Building the Kantorovich potential of four electrons on 8 sites of a diamond lattice

A finite lattice model has four electrons, at most one per site. With coordinates in units of 1/√3, the sites are A (2,2,0), B (3,1,1), C (2,0,2), D (0,2,2), E (4,2,2), F (1,1,3), G (5,1,3), H (3,3,3). The Coulomb pair energy 60/r is rounded to w = 60, 37, 31, 26, 24, 20 at squared distances r² = 1, 8/3, 11/3, 16/3, 19/3, 9. The mean occupations are ρ = A 0.6, B 0.4, C 0.8, D 0.2, E 0.8, F 0.6, G 0.2, H 0.4. A plan is a mixture of configurations (lists of occupied sites) with these means, and V is the least mean repulsion of any plan. No quantum state with these occupations has less.

The pair energies are
   B  C  D  E  F  G  H
A 60 37 37 37 31 24 31
B    60 31 60 37 37 37
C       37 37 60 31 31
D          26 60 20 31
E             31 60 60
F                26 37
G                   37

Given any potential u on the sites, call a configuration's repulsion minus its sum of u its net energy. If c is the lowest of the 70 net energies, averaging gives V ≥ c + Σ u_i ρ_i. Start from the Hartree potential Σ_{j≠i} w_ij ρ_j, rounded: u = A 126, B 183, C 138, D 137, E 136, F 138, G 136, H 142. The lowest is BDGH, with c = 193 − 183 − 137 − 136 − 142 = −405, so V ≥ −405 + 562.2 = 157.2.

If every lowest configuration has at most k electrons in a set S, but ρ(S) > k, raising u on S by δ gains δ(ρ(S) − k), until a fuller configuration ties. Each step scans many sets for an S with a large gain. It lists the configurations that are lowest, then one that ties with them soonest and its present net energy.
1. S = ACEF has ρ = 2.8 but gets none from BDGH. BFGH has 1 there, at 211 − 183 − 138 − 136 − 142 = −388, so δ = 17. Now u = (143, 183, 155, 137, 153, 155, 136, 142), c = −405, V ≥ 204.8.
2. S = ACDEFH has ρ = 3.4 but gets 2 from BDGH, BFGH. ACDE has 4 there, at 211 − 143 − 155 − 137 − 153 = −377, so δ = 28/2 = 14. Now u = (157, 183, 169, 151, 167, 169, 136, 156), c = −433, V ≥ 224.4.
3. S = BCEF has ρ = 2.6 but gets at most 2 from ACDE, BDGH, BFGH. ACEF has 3 there, at 233 − 157 − 169 − 167 − 169 = −429, so δ = 4. Now u = (157, 187, 173, 151, 171, 173, 136, 156), c = −441, V ≥ 226.8.
4. S = EH has ρ = 1.2 but gets 1 from ACDE, ACEF, BFGH. AEFH has 2 there, at 227 − 157 − 171 − 173 − 156 = −430, so δ = 11. Now u = (157, 187, 173, 151, 182, 173, 136, 167), c = −452, V ≥ 229.
5. S = BCEG has ρ = 2.2 but gets at most 2 from ACDE, ACEF, AEFH, BFGH. BCDE has 3 there, at 251 − 187 − 173 − 151 − 182 = −442, so δ = 10. Now u = (157, 197, 183, 151, 192, 173, 146, 167), c = −472, V ≥ 231.
6. S = ABCEGH has ρ = 3.2 but gets 3 from ACDE, ACEF, BCDE, BFGH. ACEH has 4 there, at 233 − 157 − 183 − 192 − 167 = −466, so δ = 6. Now u = (163, 203, 189, 151, 198, 173, 152, 173), c = −490, V ≥ 232.2.

The lowest configurations can now be mixed into ρ, and such a plan attains the bound:
probability | configuration | repulsion | sum of u
0.4 | ACEF | 37 + 37 + 31 + 37 + 60 + 31 = 233 | 723
0.2 | ACEH | 37 + 37 + 31 + 37 + 31 + 60 = 233 | 723
0.2 | BCDE | 60 + 31 + 60 + 37 + 37 + 26 = 251 | 741
0.2 | BFGH | 37 + 37 + 37 + 26 + 37 + 37 = 211 | 701
Hence V = 0.4·233 + 0.2·233 + 0.2·251 + 0.2·211 = 232.2, which is 48.84 below the mean field, Σ_{i<j} w_ij ρ_i ρ_j = 281.04. Relative to that 48.84, the gap was 154% initially, 56% after step 1, 11% after step 3 and 2.5% after step 5.